Certifying the spin gap of a 10-site piece of the triangular lattice in the Hubbard model

The sites, with one orbital each, lie on a triangular grid:

     1
   2   3       4
 5   6   7   8   9
              10

The 15 nearest-neighbour bonds are 1–2–3, 5–6–7–8–9–10, 1–3, 2–5, 2–6, 3–6, 3–7, 4–8, 4–9 and 8–10. The Hamiltonian is H = −t Σ hᵢⱼ + U Σ nᵢ↑nᵢ↓, where hᵢⱼ = Σσ (c†ᵢσ cⱼσ + h.c.) hops along a bond. Here t = 1 and U = 4, so energies are in units of t.

For six electrons in this finite lattice model, E(S) is the lowest energy with total spin S. Which spin lies lowest, and by how much?

Bounds are rounded outwards (lower ones down, upper ones up). Gaps and ratios come from the rounded numbers.

The one-electron levels are −3.299, −2.625, −0.720, −0.618, 0, 0.789, 1.351, 1.503, 1.618 and 2, so six free electrons close a shell below a gap of 0.102. Site by site, the frontier orbitals are (0.32, 0.40, −0.17, 0.16, 0.32, −0.17, −0.67, −0.14, 0.25, 0.16) at −0.720 and (0.60, 0, 0.37, 0, −0.60, −0.37, 0, 0, 0, 0) at −0.618.

S | multiplets | free electrons | E(S) ≤ (numerical eigenvector)
0 | 4,950 | −13.29 | −10.810
1 | 6,930 | −13.19 | −11.073
2 | 2,310 | −10.56 | −9.275
3 | 210 | −6.47 | −6.472

The trial states suggest Δ = E(0) − E(1) ≈ 0.263, but a positive lower bound on Δ needs a lower bound on E(0) above −11.073. We minimize ⟨H⟩ over moments for which ⟨A†B⟩ is a positive semidefinite matrix, and verify the dual solution in interval arithmetic. The sector enters as ⟨A†Z⟩ = 0 for Z = Σnᵢ − 6 and the total Sᶻ − S and S⁺, which annihilate a multiplet's top state. Moments are averaged over the four permutations of the sites that preserve H. Rung 0 draws A and B from 1, cᵢσ, nᵢ, nᵢ↑nᵢ↓, cᵢ↑cᵢ↓ and the spins Sᵢ, and each later rung adds a family, all together with adjoints, spin-rotated images and i ↔ j.

rung | added | moments | seconds | E(0) ≥ | E(1) ≥ | Δ ≥ | Δ ≤
0 | – | 186 and 337 | 0.1 | −13.262 | −13.186 | −2.189 | 2.376
1 | nᵢ↓cᵢ↑ on the 10 sites | 258 and 481 | 0.2 | −11.907 | −11.446 | −0.834 | 0.636
2 | Sᶻᵢcⱼ↑ + S⁻ᵢcⱼ↓ on the 15 bonds | 621 and 1257 | 1.2 | −11.291 | −11.198 | −0.218 | 0.388
3 | Sᶻᵢcₖ↑ + S⁻ᵢcₖ↓ on the 12 pairs i, k two bonds apart | 1096 and 2345 | 5.6 | −11.145 | −11.147 | −0.072 | 0.337
4 | nᵢcⱼ↑ on the 15 bonds | 1804 and 3838 | 26 | −11.097 | −11.107 | −0.024 | 0.297

No rung proves Δ > 0: the last leaves 0.287 between the bounds on E(0), which is 1.1 times the expected gap. The differences of each rung's two lower bounds, −0.461, −0.093, 0.002 and 0.010 from rung 1 on, are only estimates, and rungs 1 and 2 have the sign opposite to the trial states'.

Fixing Sᶻ = 0 alone could never prove this order, since the triplet has such a component too. At rung 2 the bound with no condition on the spin is −11.313, against −11.291 for S = 0.

Some uncertified moments at rung 4, beside the symmetry-averaged trial states', are:

moment | S = 0, optimum | S = 0, trial | S = 1, optimum | S = 1, trial
⟨Sᶻ₁⟩ | 0.000 | 0.000 | 0.271 | 0.275
⟨Sᶻ₂⟩ | 0.000 | 0.000 | 0.049 | 0.047
⟨Sᶻ₃⟩ | 0.000 | 0.000 | 0.050 | 0.048
⟨Sᶻ₄⟩ | 0.000 | 0.000 | 0.013 | 0.007
⟨Sᶻ₇⟩ | 0.000 | 0.000 | 0.256 | 0.266
⟨Sᶻ₈⟩ | 0.000 | 0.000 | 0.009 | 0.008
⟨Sᶻ₉⟩ | 0.000 | 0.000 | 0.020 | 0.018
⟨h₁₂⟩ | 0.809 | 0.734 | 0.798 | 0.798
⟨h₁₃⟩ | 0.827 | 0.988 | 0.835 | 0.837
⟨h₂₃⟩ | 0.784 | 0.856 | 0.808 | 0.814
⟨h₃₆⟩ | 0.757 | 0.677 | 0.773 | 0.776
⟨h₃₇⟩ | 0.777 | 0.574 | 0.771 | 0.766
⟨h₄₈⟩ | 0.882 | 0.874 | 0.888 | 0.894
⟨h₄₉⟩ | 0.945 | 0.965 | 0.946 | 0.951
⟨h₇₈⟩ | 0.597 | 0.621 | 0.569 | 0.548
electrons per orbital at −0.720 | 0.999 | 0.913 | 0.987 | 0.988
electrons per orbital at −0.618 | 0.966 | 0.984 | 0.982 | 0.983
electrons per orbital at 0.000 | 0.042 | 0.033 | 0.045 | 0.030
electrons per orbital at 0.789 | 0.043 | 0.072 | 0.038 | 0.035

For other values of U the first rungs give these lower bounds on Δ.

U | E(1) ≤ | E(0) ≤ | difference | rung 1 | rung 2 | rung 3
−8 | −23.625 | −28.315 | −4.690 | −5.560 | −5.463 | −5.384
−2 | −14.989 | −15.860 | −0.871 | −1.327 | −1.209 | −1.078
1 | −12.495 | −12.381 | 0.114 | −0.270 | −0.067 | −0.002
2 | −11.926 | −11.727 | 0.199 | −0.493 | −0.121 | −0.015
8 | −10.076 | −9.789 | 0.287 | −1.248 | −0.355 | −0.169
16 | −9.222 | −8.942 | 0.280 | −1.658 | −0.492 | −0.283